Temple and Schur bounds for Ni₄ as a centred triangle

All 4 sites are Ni²⁺ (s = 1). H = Σ J Sᵢ·Sⱼ over 6 bonds (model values, cm⁻¹):
J = 20 on 1–3, 1–4
J = 18 on 1–2
J = 4 on 2–4, 3–4
J = 3 on 2–3
Bound E(S), the lowest energy of total spin S, and find the ground state's spin.

Bounds are rounded outwards (lower ones down, upper ones up), and the squared elements w and the terms of Schur's sum are rounded up. Errors and differences come from the printed numbers.

With S(…) summing spins, H is H₀ = 3 S₂·S₃ + 4 S(2,3)·S₄ + 20 S₁·S(2,3,4) plus V = −2 S₁·S₂. If S(2,3) and S(2,3,4) have spins a and b, H₀ has Kambe's levels ε = −0.5 a(a+1) − 8 b(b+1) + 10 S(S+1) − 30. Also −2 S₁·S₂ ≥ −2×1×1 = −2.

By Weyl, a sector's nth level is at least its nth ε − 2; ρ is this bound for n = 2. Its first Kambe state has ⟨H⟩ = η ≥ E, where each bond of V adds J × projection factors × the dot product of the groups it joins. V's squared elements w to other states follow from 6j symbols, and only nonzero ones are listed. Temple gives E ≥ η − Σw/(ρ − η) if η < ρ. The Schur complement gives E ≥ L if L < ρ and Σ w/(ε − 2 − L) ≤ η − L.

S = 2, 6 multiplets: (a, b) = (2, 3) at ε = −69, (2, 2) at −21, (1, 2) at −19, (2, 1) at 11, …
  η = −69 − 2×(1/3)×(−4) = −199/3, between −66.33334 and −66.33333, and ρ = −23.
  To (2, 2) at −21: w = 2²×7/45 < 0.6223
  To (1, 2) at −19: w = 2²×7/15 < 1.867
  Temple: E ≥ −66.33334 − 2.4893/43.33333 ≥ −66.3908.
  Schur: L = −66.3889 works, as 0.6223/43.3889 + 1.867/45.3889 ≤ 0.01435 + 0.04114 = 0.05549 ≤ 0.05556.

S = 1, 6 multiplets: (a, b) = (2, 2) at ε = −61, (1, 2) at −59, (2, 1) at −29, (1, 1) at −27, …
  η = −61 − 2×(5/12)×(−3) = −58.5, and ρ = −61.
  To (1, 2) at −59: w = 2²×3/16 = 0.75
  To (2, 1) at −29: w = 2²×3/16 = 0.75
  To (1, 1) at −27: w = 2²×5/16 = 1.25
  Temple fails, as η ≥ ρ.
  Schur: L = −61.2765 works, as 0.75/0.2765 + 0.75/30.2765 + 1.25/32.2765 ≤ 2.71248 + 0.02478 + 0.03873 = 2.77599 ≤ 2.7765.

Diagonalization certifies −66.386135 ≤ E(2) ≤ −66.386134. Errors from that upper end, relative to η − E ≈ −66.33333 + 66.386134 = 0.052804, with Schur and Ritz keeping the lowest Kambe states exactly:
  Weyl: ≥ −71 (8738%)
  Temple: ≥ −66.3908 (8.8%)
  1 state: ≥ −66.3889 (5.2%), ≤ −66.33333 (100%)
  2 states: ≥ −66.3883 (4.1%), ≤ −66.3468 (74%)
  3 states: ≥ −66.386138 (<0.01%), ≤ −66.386060 (0.14%)
With the true second level, about −20.31, in place of ρ, Temple's formula would give −66.33333 − 2.4893/46.02333 ≈ −66.3874, an error of 2.4%.

For other spins Weyl gives E(0) ≥ −51 from (2, 1), E(3) ≥ −11 from (2, 3), E(4) ≥ 69 from (2, 3). So S = 2 is lowest, by between −61.2765 + 66.386134 = 5.109634 and −58.5 + 66.386135 = 7.886135 cm⁻¹.